# A lower bound from sets of anticommuting Pauli strings: 5 electrons in 4 orbitals of H₃C···CH₃···SH with C1 1.56 Å from C5 and 3.99 Å from S

The reacting complex H₃C···CH₃···SH, with C1 1.56 Å from C5 and 3.99 Å from S, in a straight line. Its heavy atoms lie in the xy plane. We keep 5 electrons in 4 atom-centred combinations of ROHF/6-31G* orbitals of the doublet, and freeze the other 30. They are 1 = sp(C1→C5), 2 = sp(C5→C1), 3 = pz(S), 4 = p(S). Only the Coulomb integrals (pp|qq) and the larger exchange integrals (pq|pq) are kept, and the mean field of the others is included in h. Off-diagonal elements of h that are smaller than 20 millihartree are dropped.

H = Σ h_pq E_pq + ½ Σ (pq|rs) (E_pq E_rs − δ_qr E_ps), where E_pq = a†_p↑ a_q↑ + a†_p↓ a_q↓. It is defined by these rounded integrals, in units of 10 millihartree, with h_pq = h_qp and (pq|rs) = (qp|rs) = (rs|pq). Any others are zero.
h11 = −128, h22 = −120, h33 = −148, h44 = −150, h12 = −39
(11|11) = 78, (11|22) = 48, (11|33) = 12, (11|44) = 13, (22|22) = 78, (22|33) = 10, (22|44) = 10, (33|33) = 47, (33|44) = 42, (44|44) = 48
(34|34) = 3

Proved bounds are rounded outwards, and the gaps between them come from the printed numbers. Means, estimates and other approximate numbers below are rounded one at a time, so a list of them can miss its exact total in the last digit, and one that shows as zero may just be small. The bounds and gains that are used to compare choices come from unrounded coefficients, so a proof with rounded ones can differ from them. Choices that are combined are tuned again together, so their gains do not simply add.

The aim is to bound the lowest energy E with three up and two down electrons from below, mainly by using which terms of H anticommute.

## Pauli strings

Give each spin orbital a qubit, and write a string as its 4 up qubits, a dot and its 4 down qubits. The Jordan–Wigner mapping turns an occupation into (1 − Z)/2, and a hop a†_p a_q + a†_q a_p into (XZ…ZX + YZ…ZY)/2, running from p to q. With fixed numbers of up and down electrons, exchanging X and Y in a half that has an even number of each, as all of ours do, leaves a string's mean unchanged. So we may add up the coefficients of such equivalent strings, and later use whichever of them is convenient. Then E is the mean, in the ground state, of
−349.75 + 8 ZIII·IIII + 6.5 IZII·IIII + 31 IIZI·IIII + 31.25 IIIZ·IIII + 8 IIII·ZIII + 6.5 IIII·IZII + 31 IIII·IIZI + 31.25 IIII·IIIZ + 12 ZZII·IIII + 3 ZIZI·IIII + 3.25 ZIIZ·IIII + 19.5 ZIII·ZIII + 12 ZIII·IZII + 3 ZIII·IIZI + 3.25 ZIII·IIIZ + 2.5 IZZI·IIII + 2.5 IZIZ·IIII + 12 IZII·ZIII + 19.5 IZII·IZII + 2.5 IZII·IIZI + 2.5 IZII·IIIZ + 9.75 IIZZ·IIII + 3 IIZI·ZIII + 2.5 IIZI·IZII + 11.75 IIZI·IIZI + 10.5 IIZI·IIIZ + 3.25 IIIZ·ZIII + 2.5 IIIZ·IZII + 10.5 IIIZ·IIZI + 12 IIIZ·IIIZ + 12 IIII·ZZII + 3 IIII·ZIZI + 3.25 IIII·ZIIZ + 2.5 IIII·IZZI + 2.5 IIII·IZIZ + 9.75 IIII·IIZZ − 39 XXII·IIII − 39 IIII·XXII + 3 IIXX·IIXX

Each string P has P² = 1, so 1 ± P = (1 ± P)²/2 is a square. Bounding every string by itself gives E ≥ −349.75 − 430.75 = −780.5.

## A trial state

H is small enough to diagonalize numerically, so we use the ground state and its energy to choose a short trial state, allowing up to nine configurations and 36 determinants in all. For an upper bound, mix these configurations, where |↑↓2↑⟩ means a†_1↑ a†_2↓ a†_3↑ a†_3↓ a†_4↑ acting on the vacuum, and so on:
φ1 = |↑↓2↑⟩ − |↓↑2↑⟩
φ2 = |202↑⟩
φ3 = |022↑⟩
The determinant |↑↓2↑⟩ has the energy −128 − 120 − 2·148 − 150 + 47 + 48 + 2·12 + 13 + 2·10 + 10 + 2·42 − 3 = −451. By the Slater–Condon rules, the lower triangle of ⟨φi|H + 451|φj⟩ is
φ1: 0
φ2: −78, 29
φ3: −78, 0, 31
Take ψ = 10 φ1 + 8 φ2 + 8 φ3. Then ⟨ψ|H + 451|ψ⟩ = −21120 and ⟨ψ|ψ⟩ = 328, so E ≤ −451 − 21120/328 ≤ −515.39.

## Using the numbers of electrons

A term c P wastes |c| + c ⟨P⟩, which we work out, like the later slacks and sums of squares, from unrounded means. In ψ, the strings with only Z waste about 260.2, because they can't all take their best signs at once, and the others waste 4.9. But the numbers of electrons are fixed, so
M↑ = 2 + ZIII·IIII + IZII·IIII + IIZI·IIII + IIIZ·IIII
M↓ = IIII·ZIII + IIII·IZII + IIII·IIZI + IIII·IIIZ
are zero. So we can add ½ (M B + B M) for any B, which is the product M B without the pairs of strings that anticommute. Each string in B adds its coefficient to all its products with a single Z, so it can reduce several of them at once. We can also subtract a product (1 ± P)(1 ± P′) of commuting strings, which is a square, and wastes little if one factor nearly vanishes in ψ. We let B have a constant, each single Z and each hop with a nonzero (pq|rr), and allow every product in which P and P′ are single Z, or are ZZ that share a Z. We expect good multiples to cancel the strings whose signs are wrong for ψ, and to leave large ones with the right sign, as the next step will need those. To find the multiples, we don't use ψ, but look ahead, and tune them for a high bound together with sets of anticommuting strings of any size, with a small penalty on the products. We keep those multiples throughout, though others may suit single strings or pairs better. With multiples that were tuned numerically, together with anticommuting sets, adding
M↑ (−11.25 + 1.75 ZIII·IIII + 2.5 IZII·IIII − 4.75 IIZI·IIII − 5 IIIZ·IIII − 2 IIII·ZIII − 1.25 IIII·IZII − 6 IIII·IIZI − 6 IIII·IIIZ) + M↓ (−4.25 − 1.25 IIZI·IIII − 1.25 IIIZ·IIII − 2.5 IIII·ZIII − 1.75 IIII·IZII − 0.5 IIII·IIZI − 0.75 IIII·IIIZ)
and subtracting
0.25(1 + ZIII·IIII)(1 + IIIZ·IIII) + 4.5(1 + IIZI·IIII)(1 + IIII·IIZI) + 3.25(1 + IIZI·IIII)(1 + IIII·IIIZ) + 0.25(1 + IIIZ·IIII)(1 − IIII·IZII) + 3.25(1 + IIIZ·IIII)(1 + IIII·IIZI) + 4.75(1 + IIIZ·IIII)(1 + IIII·IIIZ) + 7(1 + IIII·IIZI)(1 + IIII·IIIZ) + 5.75(1 + ZZII·IIII)(1 + ZIII·ZIII) + 6(1 + ZZII·IIII)(1 + ZIII·IZII) + 2.25(1 + ZZII·IIII)(1 − ZIII·IIZI) + 2.25(1 + ZZII·IIII)(1 − ZIII·IIIZ) + 4(1 + ZIII·ZIII)(1 + ZIII·IZII) + 0.5(1 − ZIII·IIZI)(1 − ZIII·IIIZ) + 3.75(1 + IZII·ZIII)(1 + IZII·IZII) + 1.25(1 − IZII·IIZI)(1 − IZII·IIIZ)
leaves the constant −432.25 and these strings.

| string | coefficient | mean in ψ |
| --- | --- | --- |
| IZII·IIII | 0.25 | 0.00 |
| IIZI·IIII | 2.5 | −1.00 |
| IIIZ·IIII | 1.5 | −1.00 |
| IIII·ZIII | −0.25 | 0.00 |
| ZIIZ·IIII | −0.25 | 0.00 |
| ZIII·ZIII | 7.75 | −0.22 |
| ZIII·IZII | 0.75 | 0.22 |
| ZIII·IIZI | −0.25 | 0.00 |
| IZZI·IIII | 0.25 | 0.00 |
| IZII·ZIII | 0.5 | 0.22 |
| IZII·IZII | 8.5 | −0.22 |
| IIZI·ZIII | −0.25 | 0.00 |
| IIIZ·IZII | 0.25 | 0.00 |
| IIII·IZZI | 0.25 | 0.00 |
| IIII·IIZZ | −0.25 | −1.00 |
| XXII·IIII | −39 | 0.98 |
| IIII·XXII | −39 | 0.98 |
| IIXX·IIXX | 3 | 0.00 |

The products waste about 0.0. Now the strings with only Z waste about 16.7 and the others 4.9, and bounding each by itself gives E ≥ −432.25 − 104.75 = −537.

## Pairs of anticommuting strings

Two strings anticommute when the number of places at which they have different letters, neither of them I, is odd. If all the strings in A = Σ c P anticommute with each other, their cross terms cancel and A² = Σ c². So for any r ≥ √(Σ c²), r + A ≥ (r + A)²/2r ≥ 0, and the whole set costs r in place of Σ |c|. We take r to be that root, rounded up. A small term x that joins a large term z then adds only about x²/2z. So we expect a string whose mean is small to do best with a partner that is large and already has the right sign. A large string can be divided among several sets, and it is best divided in proportion to the sizes of its partners.

Searching numerically through the 24 inequivalent pairs for the best bound, and then dropping any that add little, gives these.

| set | r | slack in ψ |
| --- | --- | --- |
| −0.25 ZIIZ·IIII − XXII·IIII | 1.04 | 0.06 |
| 7.75 ZIII·ZIII − 31 XXII·IIII | 31.96 | 0.01 |
| 0.75 ZIII·IZII − 3 XXII·IIII | 3.1 | 0.34 |
| −0.25 ZIII·IIZI − XXII·IIII | 1.04 | 0.06 |
| 0.25 IZZI·IIII − XXII·IIII | 1.04 | 0.06 |
| 0.5 IZII·ZIII − 2 XXII·IIII | 2.07 | 0.23 |
| −0.25 IIII·ZIII − IIII·XXII | 1.04 | 0.06 |
| 8.5 IZII·IZII − 35 IIII·XXII | 36.02 | 0.01 |
| −0.25 IIZI·ZIII − IIII·XXII | 1.04 | 0.06 |
| 0.25 IIIZ·IZII − IIII·XXII | 1.04 | 0.06 |
| 0.25 IIII·IZZI − IIII·XXII | 1.04 | 0.06 |
| 2.5 IIZI·IIII + 1.9 IIXX·IIXX | 3.15 | 0.65 |
| 1.5 IIIZ·IIII + 1.1 IIXX·IIXX | 1.87 | 0.37 |

That leaves, outside any set,
0.25 IZII·IIII − 0.25 IIII·IIZZ
whose sizes add up to 0.5, with a slack of about 0.75 in ψ.
Hence E ≥ −432.25 − 1.04 − 31.96 − 3.1 − 1.04 − 1.04 − 2.07 − 1.04 − 36.02 − 1.04 − 1.04 − 1.04 − 3.15 − 1.87 − 0.5 = −518.2.

The earlier tuning of the multiples and sets together, with nothing rounded or dropped, had reached about −517.28 (computed, not proved).

## Result

So −518.20 ≤ E ≤ −515.39 is proved for this Hamiltonian. The window is 2.81 wide (about 28 millihartree). Diagonalizing in floating point gives E ≈ −515.43, which isn't part of the proof.

# The same method for 5 electrons in 4 orbitals of H₃C···CH₃···SH with C1 1.75 Å from C5 and 2.50 Å from S

The reacting complex H₃C···CH₃···SH, with C1 1.75 Å from C5 and 2.50 Å from S, in a straight line. Its heavy atoms lie in the xy plane. We keep 5 electrons in 4 atom-centred combinations of ROHF/6-31G* orbitals of the doublet, and freeze the other 30. They are 1 = sp(C1→C5), 2 = sp(C5→C1), 3 = pz(S), 4 = p(S). Only the Coulomb integrals (pp|qq) and the larger exchange integrals (pq|pq) are kept, and the mean field of the others is included in h.

H = Σ h_pq E_pq + ½ Σ (pq|rs) (E_pq E_rs − δ_qr E_ps), where E_pq = a†_p↑ a_q↑ + a†_p↓ a_q↓. It is defined by these rounded integrals, in units of 10 millihartree, with h_pq = h_qp and (pq|rs) = (qp|rs) = (rs|pq). Any others are zero.
h11 = −142, h22 = −125, h33 = −157, h44 = −159, h12 = −28, h14 = 10
(11|11) = 73, (11|22) = 42, (11|33) = 19, (11|44) = 22, (22|22) = 73, (22|33) = 13, (22|44) = 14, (33|33) = 46, (33|44) = 42, (44|44) = 48
(34|34) = 3

The aim is to bound the lowest energy E with three up and two down electrons from below, mainly by using which terms of H anticommute.

## Pauli strings

Give each spin orbital a qubit, and write a string as its 4 up qubits, a dot and its 4 down qubits. With fixed numbers of up and down electrons, exchanging X and Y in a half that has an even number of each, as all of ours do, leaves a string's mean unchanged. So we may add up the coefficients of such equivalent strings, and later use whichever of them is convenient. Then E is the mean, in the ground state, of
−372.5 + 11.25 ZIII·IIII + 9.75 IZII·IIII + 30.75 IIZI·IIII + 29.25 IIIZ·IIII + 11.25 IIII·ZIII + 9.75 IIII·IZII + 30.75 IIII·IIZI + 29.25 IIII·IIIZ + 10.5 ZZII·IIII + 4.75 ZIZI·IIII + 5.5 ZIIZ·IIII + 18.25 ZIII·ZIII + 10.5 ZIII·IZII + 4.75 ZIII·IIZI + 5.5 ZIII·IIIZ + 3.25 IZZI·IIII + 3.5 IZIZ·IIII + 10.5 IZII·ZIII + 18.25 IZII·IZII + 3.25 IZII·IIZI + 3.5 IZII·IIIZ + 9.75 IIZZ·IIII + 4.75 IIZI·ZIII + 3.25 IIZI·IZII + 11.5 IIZI·IIZI + 10.5 IIZI·IIIZ + 5.5 IIIZ·ZIII + 3.5 IIIZ·IZII + 10.5 IIIZ·IIZI + 12 IIIZ·IIIZ + 10.5 IIII·ZZII + 4.75 IIII·ZIZI + 5.5 IIII·ZIIZ + 3.25 IIII·IZZI + 3.5 IIII·IZIZ + 9.75 IIII·IIZZ − 28 XXII·IIII + 10 XZZX·IIII − 28 IIII·XXII + 10 IIII·XZZX + 3 IIXX·IIXX

Bounding every string by itself gives E ≥ −372.5 − 451.5 = −824.

## A trial state

H is small enough to diagonalize numerically, so we use the ground state and its energy to choose a short trial state, allowing up to nine configurations and 36 determinants in all. For an upper bound, mix these configurations, where |↑↓2↑⟩ means a†_1↑ a†_2↓ a†_3↑ a†_3↓ a†_4↑ acting on the vacuum, and so on:
φ1 = |↑↓2↑⟩ − |↓↑2↑⟩
φ2 = |022↑⟩
φ3 = |202↑⟩
φ4 = |0↑22⟩
φ5 = |↑022⟩
φ6 = |2↑20⟩
φ7 = |↑220⟩
The determinant |↑↓2↑⟩ has the energy −142 − 125 − 2·157 − 159 + 46 + 42 + 2·19 + 22 + 2·13 + 14 + 2·42 − 3 = −471. By the Slater–Condon rules, the lower triangle of ⟨φi|H + 471|φj⟩ is
φ1: 0
φ2: −56, 28
φ3: −56, 0, 34
φ4: −10, 0, 0, 24
φ5: 0, 0, −10, −28, 35
φ6: −10, 0, 0, 0, 0, 53
φ7: 0, 10, 0, 0, 0, 28, 58
Take ψ = 20 φ1 + 16 φ2 + 15 φ3 + 4 φ4 + 3 φ5 + 3 φ6 − 2 φ7. Then ⟨ψ|H + 471|ψ⟩ = −58562 and ⟨ψ|ψ⟩ = 1319, so E ≤ −471 − 58562/1319 ≤ −515.39.

## Using the numbers of electrons

A term c P wastes |c| + c ⟨P⟩, which we work out, like the later slacks and sums of squares, from unrounded means. In ψ, the strings with only Z waste about 286.3, because they can't all take their best signs at once, and the others waste 22.3. But the numbers of electrons are fixed, so
M↑ = 2 + ZIII·IIII + IZII·IIII + IIZI·IIII + IIIZ·IIII
M↓ = IIII·ZIII + IIII·IZII + IIII·IIZI + IIII·IIIZ
are zero. So we can add ½ (M B + B M) for any B, which is the product M B without the pairs of strings that anticommute. With multiples that were tuned numerically, together with anticommuting sets, adding
M↑ (−11.25 + 1.5 IZII·IIII − 4.75 IIZI·IIII − 5 IIIZ·IIII − 3.75 IIII·ZIII − 2 IIII·IZII − 6.5 IIII·IIZI − 6.75 IIII·IIIZ) + M↓ (−6.25 − 1.25 IIZI·IIII − 1.75 IIIZ·IIII − 3.25 IIII·ZIII − 1.25 IIII·IZII − 2 IIII·IIZI − 2.25 IIII·IIIZ)
and subtracting
0.25(1 + ZIII·IIII)(1 + IIIZ·IIII) + 0.25(1 − ZIII·IIII)(1 + IIII·IIZI) + 0.25(1 + IIZI·IIII)(1 − IIII·ZIII) + 3.75(1 + IIZI·IIII)(1 + IIII·IIZI) + 2.5(1 + IIZI·IIII)(1 + IIII·IIIZ) + 0.25(1 + IIIZ·IIII)(1 − IIII·IZII) + 2.5(1 + IIIZ·IIII)(1 + IIII·IIZI) + 3.5(1 + IIIZ·IIII)(1 + IIII·IIIZ) + 0.5(1 − IIII·ZIII)(1 + IIII·IIZI) + 3.75(1 + IIII·IIZI)(1 + IIII·IIIZ) + (1 + ZZII·IIII)(1 + ZIII·ZIII) + 8.5(1 + ZZII·IIII)(1 + ZIII·IZII) + 1.25(1 + ZZII·IIII)(1 − ZIII·IIZI) + 1.25(1 + ZZII·IIII)(1 − ZIII·IIIZ) + 0.25(1 + ZIIZ·IIII)(1 − ZIII·IIZI) + 5.75(1 + IZII·ZIII)(1 + IZII·IZII) + 2(1 − IZII·IIZI)(1 − IZII·IIIZ)
leaves the constant −449.5 and these strings.

| string | coefficient | mean in ψ |
| --- | --- | --- |
| IZII·IIII | 1.5 | −0.04 |
| IIZI·IIII | 3.5 | −1.00 |
| IIIZ·IIII | 1.5 | −0.98 |
| IIII·ZIII | −1.75 | 0.04 |
| IIII·IZII | −0.25 | 0.00 |
| IIII·IIZI | 0.75 | −1.00 |
| IIII·IIIZ | −0.25 | 0.96 |
| ZIII·ZIII | 13.5 | −0.23 |
| IZII·IZII | 2 | −0.25 |
| IIII·ZZII | 0.25 | −0.96 |
| IIII·IIZZ | −0.25 | −0.96 |
| XXII·IIII | −28 | 0.96 |
| XZZX·IIII | 10 | −0.14 |
| IIII·XXII | −28 | 0.95 |
| IIII·XZZX | 10 | −0.19 |
| IIXX·IIXX | 3 | 0.00 |

The products waste about 0.5. Now the strings with only Z waste about 15.8 and the others 22.3, and bounding each by itself gives E ≥ −449.5 − 104.5 = −554.

## Pairs of anticommuting strings

Searching numerically through the 22 inequivalent pairs for the best bound, and then dropping any that add little, gives these.

| set | r | slack in ψ |
| --- | --- | --- |
| 1.5 IZII·IIII − 2.2 XXII·IIII | 2.67 | 0.50 |
| 5.9 ZIII·ZIII − 8.5 XXII·IIII | 10.35 | 0.83 |
| 2 IZII·IZII − 2.9 XXII·IIII | 3.53 | 0.25 |
| −14.4 XXII·IIII + 10 XZZX·IIII | 17.54 | 2.35 |
| −1.75 IIII·ZIII − 2.5 IIII·XXII | 3.06 | 0.62 |
| 7.6 ZIII·ZIII − 11 IIII·XXII | 13.38 | 1.17 |
| −14.5 IIII·XXII + 10 IIII·XZZX | 17.62 | 1.96 |
| 3.5 IIZI·IIII + 2.1 IIXX·IIXX | 4.09 | 0.59 |
| 1.5 IIIZ·IIII + 0.9 IIXX·IIXX | 1.75 | 0.28 |

That leaves, outside any set,
−0.25 IIII·IZII + 0.75 IIII·IIZI − 0.25 IIII·IIIZ + 0.25 IIII·ZZII − 0.25 IIII·IIZZ
whose sizes add up to 1.75, with a slack of about 0.76 in ψ.
Hence E ≥ −449.5 − 2.67 − 10.35 − 3.53 − 17.54 − 3.06 − 13.38 − 17.62 − 4.09 − 1.75 − 1.75 = −525.24.

## Larger sets

The same square shows that the means of anticommuting strings obey the uncertainty relation Σ ⟨P⟩² ≤ 1. The bound above, with its best shares, would be reached if each string had the mean −c/r of its set, or ±1 outside any set. A larger set can help only if those means break the relation. Repeat the numerical search, with sets of any size. Its result includes four larger sets. The table has the three with the largest r, and for comparison two random sets, cut to their three largest strings. The last column is what each would add alone to the pairs' bound (computed, not proved).

| source | strings | means that reach the bound | their sum of squares | the same sum in ψ | gain |
| --- | --- | --- | --- | --- | --- |
| the search | ZIII·ZIII, IIII·XXII, IIII·XZZX | −0.57, 0.82, −0.57 | 1.32 | 0.99 | 3.4 |
| the search | ZIII·ZIII, XXII·IIII, XZZX·IIII | −0.57, 0.82, −0.57 | 1.32 | 0.99 | 3.2 |
| the search | IIII·ZIII, IIII·XXII, IIII·XZZX | 0.57, 0.82, −0.57 | 1.32 | 0.94 | 0.9 |
| random | IIIZ·IIII, XZZX·IIII, IIXX·IIXX | −0.86, −0.57, −0.51 | 1.32 | 0.98 | 0.3 |
| random | IIII·IIIZ, IIII·XZZX, IIXX·IIXX | 1.00, −0.57, −0.51 | 1.59 | 0.96 | 0.1 |

In full, that search gives these sets.

| set | r | slack in ψ |
| --- | --- | --- |
| 1.5 IZII·IIII − 2.8 XXII·IIII | 3.18 | 0.44 |
| 2 IZII·IZII − 3.7 XXII·IIII | 4.21 | 0.16 |
| 6.7 ZIII·ZIII − 21.5 XXII·IIII + 9.3 XZZX·IIII | 24.37 | 0.91 |
| −1.75 IIII·ZIII − 5.7 IIII·XXII + 2 IIII·XZZX | 6.29 | 0.43 |
| 6.8 ZIII·ZIII − 22.3 IIII·XXII + 8 IIII·XZZX | 24.65 | 0.38 |
| 3.5 IIZI·IIII + 2 IIXX·IIXX | 4.04 | 0.54 |
| 1.5 IIIZ·IIII + 0.7 XZZX·IIII + IIXX·IIXX | 1.94 | 0.37 |

That leaves, outside any set,
−0.25 IIII·IZII + 0.75 IIII·IIZI − 0.25 IIII·IIIZ + 0.25 IIII·ZZII − 0.25 IIII·IIZZ
whose sizes add up to 1.75, with a slack of about 0.76 in ψ.
Hence E ≥ −449.5 − 3.18 − 4.21 − 24.37 − 6.29 − 24.65 − 4.04 − 1.94 − 1.75 = −519.93.

## Result

So −519.93 ≤ E ≤ −515.39 is proved for this Hamiltonian. The window is 4.54 wide (about 45 millihartree). Diagonalizing in floating point gives E ≈ −515.57, which isn't part of the proof.

# The same method for 5 electrons in 4 orbitals of H₃C···CH₃···SH with C1 1.93 Å from C5 and 2.22 Å from S

The reacting complex H₃C···CH₃···SH, with C1 1.93 Å from C5 and 2.22 Å from S, in a straight line. Its heavy atoms lie in the xy plane. We keep 5 electrons in 4 atom-centred combinations of ROHF/6-31G* orbitals of the doublet, and freeze the other 30. They are 1 = p(C1), 2 = sp(C5), 3 = p(S), 4 = pz(S). Only the Coulomb integrals (pp|qq) and the larger exchange integrals (pq|pq) are kept, and the mean field of the others is included in h. Off-diagonal elements of h that are smaller than 20 millihartree are dropped.

H = Σ h_pq E_pq + ½ Σ (pq|rs) (E_pq E_rs − δ_qr E_ps), where E_pq = a†_p↑ a_q↑ + a†_p↓ a_q↓. It is defined by these rounded integrals, in units of 10 millihartree, with h_pq = h_qp and (pq|rs) = (qp|rs) = (rs|pq). Any others are zero.
h11 = −144, h22 = −118, h33 = −162, h44 = −160, h12 = −20, h13 = 15
(11|11) = 68, (11|22) = 36, (11|33) = 26, (11|44) = 22, (22|22) = 67, (22|33) = 15, (22|44) = 14, (33|33) = 47, (33|44) = 41, (44|44) = 46
(34|34) = 3

The aim is to bound the lowest energy E with three up and two down electrons from below, mainly by using which terms of H anticommute.

## Pauli strings

Give each spin orbital a qubit, and write a string as its 4 up qubits, a dot and its 4 down qubits. With fixed numbers of up and down electrons, exchanging X and Y in a half that has an even number of each, as all of ours do, leaves a string's mean unchanged. So we may add up the coefficients of such equivalent strings, and later use whichever of them is convenient. Then E is the mean, in the ground state, of
−374.5 + 13 ZIII·IIII + 9.75 IZII·IIII + 29 IIZI·IIII + 30.75 IIIZ·IIII + 13 IIII·ZIII + 9.75 IIII·IZII + 29 IIII·IIZI + 30.75 IIII·IIIZ + 9 ZZII·IIII + 6.5 ZIZI·IIII + 5.5 ZIIZ·IIII + 17 ZIII·ZIII + 9 ZIII·IZII + 6.5 ZIII·IIZI + 5.5 ZIII·IIIZ + 3.75 IZZI·IIII + 3.5 IZIZ·IIII + 9 IZII·ZIII + 16.75 IZII·IZII + 3.75 IZII·IIZI + 3.5 IZII·IIIZ + 9.5 IIZZ·IIII + 6.5 IIZI·ZIII + 3.75 IIZI·IZII + 11.75 IIZI·IIZI + 10.25 IIZI·IIIZ + 5.5 IIIZ·ZIII + 3.5 IIIZ·IZII + 10.25 IIIZ·IIZI + 11.5 IIIZ·IIIZ + 9 IIII·ZZII + 6.5 IIII·ZIZI + 5.5 IIII·ZIIZ + 3.75 IIII·IZZI + 3.5 IIII·IZIZ + 9.5 IIII·IIZZ − 20 XXII·IIII + 15 XZXI·IIII − 20 IIII·XXII + 15 IIII·XZXI + 3 IIXX·IIXX

Bounding every string by itself gives E ≥ −374.5 − 447.5 = −822.

## A trial state

H is small enough to diagonalize numerically, so we use the ground state and its energy to choose a short trial state, allowing up to nine configurations and 36 determinants in all. For an upper bound, mix these configurations, where |↑↓↑2⟩ means a†_1↑ a†_2↓ a†_3↑ a†_4↑ a†_4↓ acting on the vacuum, and so on:
φ1 = |↑↑↓2⟩ + |↑↓↑2⟩ − 2|↓↑↑2⟩
φ2 = |02↑2⟩
φ3 = |20↑2⟩
φ4 = |0↑22⟩
φ5 = |2↑02⟩
φ6 = |↑022⟩
φ7 = |↑202⟩
The determinant |↑↑↓2⟩ has the energy −144 − 118 − 162 − 2·160 + 46 + 36 + 26 + 2·22 + 15 + 2·14 + 2·41 − 3 = −470. By the Slater–Condon rules, the lower triangle of ⟨φi|H + 470|φj⟩ is
φ1: 0
φ2: −60, 30
φ3: −60, 0, 33
φ4: −45, 0, 0, 17
φ5: −45, 0, 0, 0, 46
φ6: 0, 0, −15, −20, 0, 29
φ7: 0, 15, 0, 0, 20, 0, 55
Take ψ = 9 φ1 + 9 φ2 + 9 φ3 + 10 φ4 + 6 φ5 + 5 φ6 − 3 φ7. Then ⟨ψ|H + 470|ψ⟩ = −27601 and ⟨ψ|ψ⟩ = 818, so E ≤ −470 − 27601/818 ≤ −503.74.

## Using the numbers of electrons

A term c P wastes |c| + c ⟨P⟩, which we work out, like the later slacks and sums of squares, from unrounded means. In ψ, the strings with only Z waste about 290.8, because they can't all take their best signs at once, and the others waste 27.4. But the numbers of electrons are fixed, so
M↑ = 2 + ZIII·IIII + IZII·IIII + IIZI·IIII + IIIZ·IIII
M↓ = IIII·ZIII + IIII·IZII + IIII·IIZI + IIII·IIIZ
are zero. So we can add ½ (M B + B M) for any B, which is the product M B without the pairs of strings that anticommute. With multiples that were tuned numerically, together with anticommuting sets, adding
M↑ (−11.25 − 1.25 ZIII·IIII + 0.75 IZII·IIII − 5.25 IIZI·IIII − 4.25 IIIZ·IIII − 5.5 IIII·ZIII − 3.25 IIII·IZII − 7 IIII·IIZI − 6.75 IIII·IIIZ) + M↓ (−4 − IIZI·IIII − 0.25 IIIZ·IIII − 4.75 IIII·ZIII − 2.25 IIII·IZII − 1.5 IIII·IIZI − 0.75 IIII·IIIZ)
and subtracting
0.75(1 − ZIII·IIII)(1 + IIII·IIIZ) + 0.25(1 + IIZI·IIII)(1 − IIII·IZII) + 3.75(1 + IIZI·IIII)(1 + IIII·IIZI) + 2.5(1 + IIZI·IIII)(1 + IIII·IIIZ) + 0.5(1 + IIIZ·IIII)(1 − IIII·ZIII) + 2.75(1 + IIIZ·IIII)(1 + IIII·IIZI) + 4.25(1 + IIIZ·IIII)(1 + IIII·IIIZ) + 4.5(1 + IIII·IIZI)(1 + IIII·IIIZ) + 1.5(1 + ZZII·IIII)(1 + ZIII·ZIII) + 5.75(1 + ZZII·IIII)(1 + ZIII·IZII) + 0.5(1 + ZZII·IIII)(1 − ZIII·IIZI) + 0.5(1 + ZZII·IIII)(1 − ZIII·IIIZ) + 2(1 + IZII·ZIII)(1 + IZII·IZII) + 2.75(1 − IZII·IIZI)(1 − IZII·IIIZ)
leaves the constant −448.5 and these strings.

| string | coefficient | mean in ψ |
| --- | --- | --- |
| IIZI·IIII | 0.75 | −0.69 |
| IIIZ·IIII | 3.5 | −1.00 |
| IIII·ZIII | −1.5 | −0.08 |
| IIII·IZII | −0.5 | 0.58 |
| IIII·IIIZ | 1.25 | −1.00 |
| ZZII·IIII | 0.25 | −0.69 |
| ZIII·ZIII | 10 | −0.27 |
| IZZI·IIII | −0.75 | 0.23 |
| IZII·IZII | 5.75 | −0.52 |
| IIZI·IZII | −0.25 | −0.32 |
| IIIZ·ZIII | 0.25 | 0.08 |
| IIIZ·IIZI | 0.25 | −0.50 |
| IIIZ·IIIZ | 0.25 | 1.00 |
| IIII·ZIZI | 0.25 | −0.58 |
| IIII·IZIZ | 0.5 | −0.58 |
| XXII·IIII | −20 | 0.72 |
| XZXI·IIII | 15 | −0.55 |
| IIII·XXII | −20 | 0.64 |
| IIII·XZXI | 15 | −0.68 |
| IIXX·IIXX | 3 | 0.00 |

The products waste about 2.0. Now the strings with only Z waste about 14.3 and the others 27.4, and bounding each by itself gives E ≥ −448.5 − 99 = −547.5.

## Pairs of anticommuting strings

Searching numerically through the 32 inequivalent pairs for the best bound, and then dropping any that add little, gives these.

| set | r | slack in ψ |
| --- | --- | --- |
| 2.6 ZIII·ZIII − 2.4 XXII·IIII | 3.54 | 1.12 |
| 5.75 IZII·IZII − 5.3 XXII·IIII | 7.83 | 1.04 |
| 0.75 IIZI·IIII + 0.8 XZXI·IIII | 1.1 | 0.14 |
| −0.75 IZZI·IIII + 0.8 XZXI·IIII | 1.1 | 0.48 |
| −12.3 XXII·IIII + 13.4 XZXI·IIII | 18.19 | 2.01 |
| −0.5 IIII·IZII − 0.5 IIII·XXII | 0.71 | 0.10 |
| 7.4 ZIII·ZIII − 6.8 IIII·XXII | 10.05 | 3.70 |
| 0.5 IIII·IZIZ − 0.5 IIII·XXII | 0.71 | 0.10 |
| −1.5 IIII·ZIII + 1.6 IIII·XZXI | 2.2 | 1.23 |
| −12.2 IIII·XXII + 13.4 IIII·XZXI | 18.13 | 1.20 |
| 3.5 IIIZ·IIII + 2.2 IIXX·IIXX | 4.14 | 0.64 |
| 1.25 IIII·IIIZ + 0.8 IIXX·IIXX | 1.49 | 0.24 |

That leaves, outside any set,
0.25 ZZII·IIII − 0.25 IIZI·IZII + 0.25 IIIZ·ZIII + 0.25 IIIZ·IIZI + 0.25 IIIZ·IIIZ + 0.25 IIII·ZIZI
whose sizes add up to 1.5, with a slack of about 1.41 in ψ.
Hence E ≥ −448.5 − 3.54 − 7.83 − 1.1 − 1.1 − 18.19 − 0.71 − 10.05 − 0.71 − 2.2 − 18.13 − 4.14 − 1.49 − 1.5 = −519.19.

## Larger sets

Repeat the numerical search, with sets of any size. Its result includes five larger sets. The table has the three with the largest r, and for comparison four random sets, cut to their three largest strings. The last column is what each would add alone to the pairs' bound (computed, not proved).

| source | strings | means that reach the bound | their sum of squares | the same sum in ψ | gain |
| --- | --- | --- | --- | --- | --- |
| the search | ZIII·ZIII, XXII·IIII, XZXI·IIII | −0.74, 0.68, −0.74 | 1.54 | 0.89 | 4.5 |
| the search | ZIII·ZIII, IIII·XXII, IIII·XZXI | −0.74, 0.68, −0.74 | 1.54 | 0.95 | 4.8 |
| the search | IIII·ZIII, IIII·XXII, IIII·XZXI | 0.68, 0.68, −0.74 | 1.46 | 0.88 | 0.9 |
| random | IIZI·IIII, XZXI·IIII, IIYY·IIXX | −0.68, −0.74, −0.53 | 1.29 | 0.78 | 0.2 |
| random | IZZI·IIII, XXII·IIII, XZXI·IIII | 0.68, 0.68, −0.74 | 1.46 | 0.87 | 0.5 |
| random | IZZI·IIII, XZXI·IIII, IIYY·IIXX | 0.68, −0.74, −0.53 | 1.29 | 0.36 | 0.2 |
| random | IIIZ·ZIII, IIII·XXII, IIII·XZXI | −1.00, 0.68, −0.74 | 2.00 | 0.88 | 0.2 |

In full, that search gives these sets.

| set | r | slack in ψ |
| --- | --- | --- |
| 3.65 IZII·IZII − 3.8 XXII·IIII | 5.27 | 0.65 |
| 5.3 ZIII·ZIII − 14.2 XXII·IIII + 12.4 XZXI·IIII | 19.59 | 1.16 |
| −0.75 IZZI·IIII − 2 XXII·IIII + 1.8 XZXI·IIII | 2.8 | 0.20 |
| −0.5 IIII·IZII − 0.5 IIII·XXII | 0.71 | 0.10 |
| 2.1 IZII·IZII − 2.2 IIII·XXII | 3.05 | 0.55 |
| 0.5 IIII·IZIZ − 0.5 IIII·XXII | 0.71 | 0.10 |
| 0.25 IIIZ·IIZI + 0.2 IIII·XZXI | 0.33 | 0.07 |
| −1.5 IIII·ZIII − 4 IIII·XXII + 3.6 IIII·XZXI | 5.59 | 0.70 |
| 4.7 ZIII·ZIII − 12.8 IIII·XXII + 11.2 IIII·XZXI | 17.65 | 0.57 |
| 3.5 IIIZ·IIII + 1.8 IIXX·IIXX | 3.94 | 0.44 |
| 1.25 IIII·IIIZ + 0.6 IIXX·IIXX | 1.39 | 0.14 |
| 0.75 IIZI·IIII + 0.8 XZXI·IIII + 0.6 IIYY·IIXX | 1.25 | 0.29 |

That leaves, outside any set,
0.25 ZZII·IIII − 0.25 IIZI·IZII + 0.25 IIIZ·ZIII + 0.25 IIIZ·IIIZ + 0.25 IIII·ZIZI
whose sizes add up to 1.25, with a slack of about 1.28 in ψ.
Hence E ≥ −448.5 − 5.27 − 19.59 − 2.8 − 0.71 − 3.05 − 0.71 − 0.33 − 5.59 − 17.65 − 3.94 − 1.39 − 1.25 − 1.25 = −512.03.

## Result

So −512.03 ≤ E ≤ −503.74 is proved for this Hamiltonian. The window is 8.29 wide (about 83 millihartree). Diagonalizing in floating point gives E ≈ −504.19, which isn't part of the proof.